Which solvable potential comes closest to the field of a Gaussian charge?

In the continuum in three dimensions, H = −½∇² + V(r) in atomic units, with V(r) = −erf(0.02r)/r. With n radial nodes, bound the levels (n = 0, ℓ = 3), (n = 1, ℓ = 2), (n = 0, ℓ = 6) and (n = 2, ℓ = 3) by pointwise comparison with solvable potentials. Errors, in brackets, are relative to the binding energy.

Bounds are rounded outwards (lower ones down, upper ones up). Errors and the gap come from the printed numbers.

Let U be V plus the centrifugal term. If U − W ≥ c everywhere, min–max puts each level above c plus W's level, and U − W ≤ c puts it below. Each c is proved in interval arithmetic, for rounded parameters. Only some of the forms tried are listed. On each side the last is the best, leaving aside any that barely improves on a simpler one. Errors are measured from the middle of the node count's interval.

For n = 0, ℓ = 3, U = −erf(0.02r)/r + 6/r², and a validated node count gives −0.0130577 < E < −0.0130576.
- The Coulomb form, W = ½[s(s − 1)/r² − b/r], has the level ½[−b²/(2n + 2s)²]. With s = 4 and b = 0.701: W = 6/r² − 0.3505/r and U − W ≥ −0.009921, tightest at r ≈ 45. Adding ½[−(0.701/8)²] ≈ −0.0038391 gives E ≥ −0.01377 (5.5%).
- The Morse form, W = ½[α²b²(e^(−2α(r − s)) − 2e^(−α(r − s)))], has the level ½[−α²(b − n − ½)²] if b > n + ½, on the whole line, which only lowers it. With α = 0.032, s = 41.6 and b = 3.64: W = 0.0067837952[e^(−0.064(r − 41.6)) − 2e^(−0.032(r − 41.6))] and U − W ≥ −0.0080657, tightest at r ≈ 33 and 59. Adding ½[−(0.032·3.14)²] ≈ −0.0050481 gives E ≥ −0.013114 (0.43%).
- From below, the search found no gain from moving s away from 4 in the Coulomb form.
- Kratzer, with s = 8.05 and b = 2.72: W = 28.37625/r² − 1.36/r and U − W ≤ 0.001479, tightest at r ≈ 42 and 120. Adding ½[−(2.72/16.1)²] ≈ −0.014271 gives E ≤ −0.01279 (2.0%).
- The oscillator form, W = ½[s(s − 1)/r² + b²r²], has the level ½[b(4n + 2s + 1)]. With s = 4 and b = 0.00187: W = 6/r² + 0.00000174845r² and U − W ≤ −0.021223, tightest at r ≈ 49. Adding ½[0.00187·9] ≈ 0.008415 gives E ≤ −0.01280 (2.0%).
- The trigonometric Rosen–Morse form, W = ½[s(s − 1)α²/sin²(αr) − bα cot(αr)], has the level ½[−b²/(2n + 2s)² + α²(n + s)²] inside a wall at π/α. With α = 0.019, s = 5.46 and b = 0.927: W = 0.0043954638/sin²(0.019r) − 0.0088065 cot(0.019r) and U − W ≤ −0.0147803, tightest at r ≈ 34 and 59. Adding ½[0.10374² − (0.927/10.92)²] ≈ 0.0017778 gives E ≤ −0.013002 (0.43%).
The gap is 0.86%. This is how far the two best curves lie from U:
r | 26 | 36 | 48 | 62 | 78
probability inside r | 2% | 15% | 49% | 85% | 98%
Morse, below | 0.000194 | 0.000011 | 0.000025 | 0.000004 | 0.000155
trigonometric Rosen–Morse, above | 0.000231 | 0.000003 | 0.000024 | 0.000007 | 0.000349

For n = 1, ℓ = 2, U = −erf(0.02r)/r + 3/r², and a validated node count gives −0.011693 < E < −0.011692.
- Coulomb, with s = 3 and b = 0.699: W = 3/r² − 0.3495/r and U − W ≥ −0.00995, tightest at r ≈ 45. Adding ½[−(0.699/8)²] ≈ −0.00382 gives E ≥ −0.0138 (18%).
- Morse, with α = 0.031, s = 34.6 and b = 4.42: W = 0.0093872402[e^(−0.062(r − 34.6)) − 2e^(−0.031(r − 34.6))] and U − W ≥ −0.007775, tightest at r ≈ 24 and 68. Adding ½[−(0.031·2.92)²] ≈ −0.004097 gives E ≥ −0.01188 (1.6%).
- Kratzer, with s = 7.4 and b = 2.61: W = 23.68/r² − 1.305/r and U − W ≤ 0.001149, tightest at r ≈ 40 and 130. Adding ½[−(2.61/16.8)²] ≈ −0.012068 gives E ≤ −0.01091 (6.7%).
- Oscillator, with s = 3 and b = 0.00172: W = 3/r² + 0.0000014792r² and U − W ≤ −0.020473, tightest at r ≈ 56. Adding ½[0.00172·11] ≈ 0.009460 gives E ≤ −0.01101 (5.8%).
- Trigonometric Rosen–Morse, with α = 0.019, s = 4.43 and b = 0.82: W = 0.00274267945/sin²(0.019r) − 0.00779 cot(0.019r) and U − W ≤ −0.013983, tightest at r ≈ 25 and 71. Adding ½[0.10317² − (0.82/10.86)²] ≈ 0.002471 gives E ≤ −0.01151 (1.6%).

For n = 0, ℓ = 6, U = −erf(0.02r)/r + 21/r², and a validated node count gives −0.0082599 < E < −0.0082598.
- Coulomb, with s = 7 and b = 1.42: W = 21/r² − 0.71/r and U − W ≥ −0.003465, tightest at r ≈ 68. Adding ½[−(1.42/14)²] ≈ −0.005144 gives E ≥ −0.00861 (4.2%).
- Morse, with α = 0.028, s = 64.4 and b = 3.15: W = 0.00388962[e^(−0.056(r − 64.4)) − 2e^(−0.028(r − 64.4))] and U − W ≥ −0.0055269, tightest at r ≈ 52 and 89. Adding ½[−(0.028·2.65)²] ≈ −0.0027528 gives E ≥ −0.008280 (0.24%).
- Oscillator, with s = 7 and b = 0.00139: W = 21/r² + 0.00000096605r² and U − W ≤ −0.018312, tightest at r ≈ 74. Adding ½[0.00139·15] ≈ 0.010425 gives E ≤ −0.00788 (4.6%).
- Kratzer, with s = 10.5 and b = 3.11: W = 49.875/r² − 1.555/r and U − W ≤ 0.0027253, tightest at r ≈ 57 and 87. Adding ½[−(3.11/21)²] ≈ −0.0109661 gives E ≤ −0.008240 (0.24%).

For n = 2, ℓ = 3, U = −erf(0.02r)/r + 6/r², and a validated node count gives −0.0079945 < E < −0.0079944.
- Coulomb, with s = 4 and b = 1.2: W = 6/r² − 0.6/r and U − W ≥ −0.005173, tightest at r ≈ 61. Adding ½[−(1.2/12)²] ≈ −0.005000 gives E ≥ −0.01018 (27%).
- Morse, with α = 0.027, s = 42.8 and b = 5.02: W = 0.0091855458[e^(−0.054(r − 42.8)) − 2e^(−0.027(r − 42.8))] and U − W ≥ −0.005851, tightest at r ≈ 31 and 100. Adding ½[−(0.027·2.52)²] ≈ −0.002315 gives E ≥ −0.00817 (2.2%).
- The Pöschl–Teller form, W = ½[α²s(s − 1)/sinh²(αr) − α²b(b + 1) sech²(αr)], has the level ½[−α²(b − s − 2n)²] if b > s + 2n. With α = 0.013, s = 3.96 and b = 13.5: W = 0.0009904752/sinh²(0.013r) − 0.016540875 sech²(0.013r) and U − W ≥ −0.0054447, tightest at r ≈ 110. Adding ½[−(0.013·5.54)²] ≈ −0.0025934 gives E ≥ −0.008039 (0.56%).
- Oscillator, with s = 4 and b = 0.00123: W = 6/r² + 0.00000075645r² and U − W ≤ −0.017031, tightest at r ≈ 83. Adding ½[0.00123·17] ≈ 0.010455 gives E ≤ −0.00657 (18%).
- Kratzer, with s = 7.93 and b = 2.66: W = 27.47745/r² − 1.33/r and U − W ≤ 0.001277, tightest at r ≈ 41 and 130. Adding ½[−(2.66/19.86)²] ≈ −0.008970 gives E ≤ −0.00769 (3.8%).
- Trigonometric Rosen–Morse, with α = 0.0089, s = 6.54 and b = 1.76: W = 0.001434952518/sin²(0.0089r) − 0.007832 cot(0.0089r) and U − W ≤ −0.005382, tightest at r ≈ 33 and 100. Adding ½[0.076006² − (1.76/17.08)²] ≈ −0.002421 gives E ≤ −0.00780 (2.4%).

By these comparisons, the step from (n = 0, ℓ = 3) up to (n = 1, ℓ = 2) is between 0.00112 and 0.00161, which proves their order.